The equation of state of the ionic Hubbard model on a chain with hexagons and four sites per cell

Spin-½ electrons move on an infinite one-dimensional lattice with sites A, B, C and D in each cell. Each cell's bonds, with the far end's cell offset in brackets, are of three types:
  α: A–D, B–C
  β: C–D, A–B(1)
  γ: B–C(1), D–A(1)
Each site has three bonds.

  H = −Σ_bonds t T_ij + Σ_sites [U d_i + ε n_i],

with T_ij = Σ_σ (c†_iσ c_jσ + h.c.), n_i = n_i↑ + n_i↓ and d_i = n_i↑ n_i↓. Here t = 1 and U = 16; ε = −0.5 on A and C; ε = 0.5 on B and D. Let e(n) be the ground-state energy per site at n electrons per site. What do bounds on it prove about the chemical potential, the charge gap at n = 5/4 and phase separation?

Bounds are rounded outwards (lower ones down, upper ones up), and the lines' intercepts down; a tiny safety margin can shift even round values. Percentages come from the printed numbers.

Lower bounds come from Anderson's argument. In a symmetry-averaged state equivalent terms have equal means, so one cell of H − μ Σ n_i has the same mean as any cluster operator h with the same total coefficient for each type of term. That mean is at least the lowest level of h over all particle numbers. The equivalent sites are A ~ C and B ~ D. The coefficients are optimized on the sites A0 C0 D0 A1, and then on A0 B0 D0 B1 C1 D1 C2, there with T_ij and S_i·S_j allowed on further pairs (S_i the spin at i), in 3 s a point. Sites are named by position, so B1 is site B of cell 1. Upper bounds are from matrix-product states of bond dimension up to 56. The gap between the two is given relative to the energy that the upper bound gains over uncorrelated sites, filled at random so as to minimize just the on-site terms.

At n = 5/4, with sites numbered from 1 as listed, the coefficients on four sites, at μ = 14.69, round to
  h = −2 T_13 − 2 T_23 − 2 T_34 + 10.67 d_1 + 10.66 d_2 + 10.67 d_4 + 32 d_3 − 10.13 n_1 − 10.12 n_2 − 10.13 n_4 − 28.38 n_3.
With 0, 1, 2, … electrons the lowest levels are about 0.00, −29.02, −41.01, −50.79, −60.43, −61.277, −61.276, −59.39, −53.52. The proved minimum gives e ≥ [−61.2773 + 14.69 × 5]/4 ≥ 3.043.

The table's other lower bounds, including all those on 7 sites, come from separate certificates that are not shown. Unless stated otherwise, what follows uses the better lower bound in each row. Each certificate holds at every density, as a line of slope μ below e(n).
n | lower bound, 4 sites | lower bound, 7 sites | upper bound | uncorrelated sites | gap | the better bound's line
1/8 | −0.381 | −0.381 | −0.352 | −0.063 | 10% | −0.001 − 3.041n
1/4 | −0.751 | −0.699 | −0.598 | −0.125 | 21% | −0.116 − 2.334n
1/2 | −1.147 | −0.993 | −0.851 | −0.250 | 24% | −0.802 − 0.383n
3/4 | −0.968 | −0.886 | −0.701 | −0.125 | 32% | −2.086 + 1.6n
1 | −0.373 | −0.265 | −0.226 | 0 | 17% | −8.147 + 7.882n
5/4 | 3.043 | 3.115 | 3.300 | 3.875 | 32% | −14.89 + 14.404n
3/2 | 6.846 | 7.008 | 7.146 | 7.750 | 23% | −17.925 + 16.622n
13/8 | 8.999 | 9.112 | 9.253 | 9.813 | 25% | −18.603 + 17.055n
7/4 | 11.239 | 11.301 | 11.402 | 11.875 | 21% | −20.85 + 18.372n
Exactly, e(0) = 0 and e(2) = 16.

Since e is convex, its slopes on either side of n lie between those of any chords to a lower and a higher density. The best chords give:
  n = 1/8: μ ≥ (−0.381 − 0)/0.125 ≥ −3.05 and μ ≤ (−0.598 + 0.381)/0.125 ≤ −1.73
  n = 1/4: μ ≥ (−0.699 + 0.352)/0.125 ≥ −2.78 and μ ≤ (−0.851 + 0.699)/0.25 ≤ −0.60
  n = 1/2: μ ≥ (−0.993 + 0.598)/0.25 ≥ −1.58 and μ ≤ (−0.701 + 0.993)/0.25 ≤ 1.17
  n = 3/4: μ ≥ (−0.886 + 0.851)/0.25 ≥ −0.14 and μ ≤ (−0.226 + 0.886)/0.25 ≤ 2.64
  n = 1: μ ≥ (−0.265 + 0.701)/0.25 ≥ 1.74 and μ ≤ (3.300 + 0.265)/0.25 ≤ 14.26
  n = 5/4: μ ≥ (3.115 + 0.226)/0.25 ≥ 13.36 and μ ≤ (7.146 − 3.115)/0.25 ≤ 16.13
  n = 3/2: μ ≥ (7.008 − 3.300)/0.25 ≥ 14.83 and μ ≤ (11.402 − 7.008)/0.25 ≤ 17.58
  n = 13/8: μ ≥ (9.112 − 7.146)/0.125 ≥ 15.72 and μ ≤ (11.402 − 9.112)/0.125 ≤ 18.32
  n = 7/4: μ ≥ (11.301 − 7.146)/0.25 ≥ 16.62 and μ ≤ (16 − 11.301)/0.25 ≤ 18.80
The charge gap at n = 5/4, the jump of the slope, is at most 16.13 − 13.36 = 2.77. Chords cannot show that it is positive.

If two densities coexist, e is linear between them. That rules out these pairs, and any that enclose them:
  0 and 1/4: mixed with weights 1/2 and 1/2, they have energy at least −0.350, but e(1/8) ≤ −0.352;
  1/8 and 1/2: mixed with weights 2/3 and 1/3, they have energy at least −0.585, but e(1/4) ≤ −0.598;
  1/4 and 3/4: mixed with weights 1/2 and 1/2, they have energy at least −0.793, but e(1/2) ≤ −0.851;
  1/2 and 1: mixed with weights 1/2 and 1/2, they have energy at least −0.629, but e(3/4) ≤ −0.701;
  3/4 and 5/4: mixed with weights 1/2 and 1/2, they have energy at least 1.114, but e(1) ≤ −0.226;
  1 and 3/2: mixed with weights 1/2 and 1/2, they have energy at least 3.371, but e(5/4) ≤ 3.300;
  5/4 and 7/4: mixed with weights 1/2 and 1/2, they have energy at least 7.208, but e(3/2) ≤ 7.146;
  13/8 and 2: mixed with weights 2/3 and 1/3, they have energy at least 11.408, but e(7/4) ≤ 11.402.

At a given μ the density minimizes e − μn. A line a + sn and a trial value Φ of e − μn then require a + (s − μ)n ≤ Φ.
  At μ = 1 the state with n = 3/4 reaches −1.451, so n ≥ (−1.451 + 0.802)/(−0.383 − 1) ≥ 0.46 and n ≤ (−1.451 + 8.147)/(7.882 − 1) ≤ 0.98.
  At μ = 5.5 the state with n = 1 reaches −5.726, so n ≥ (−5.726 + 2.086)/(1.6 − 5.5) ≥ 0.93 and n ≤ (−5.726 + 8.147)/(7.882 − 5.5) ≤ 1.02.
  At μ = 10 the state with n = 1 reaches −10.226, so n ≥ (−10.226 + 8.147)/(7.882 − 10) ≥ 0.98 and n ≤ (−10.226 + 14.890)/(14.404 − 10) ≤ 1.06.
  At μ = 14 the state with n = 1 reaches −14.226, so n ≥ (−14.226 + 8.147)/(7.882 − 14) ≥ 0.99 and n ≤ (−14.226 + 17.925)/(16.622 − 14) ≤ 1.42.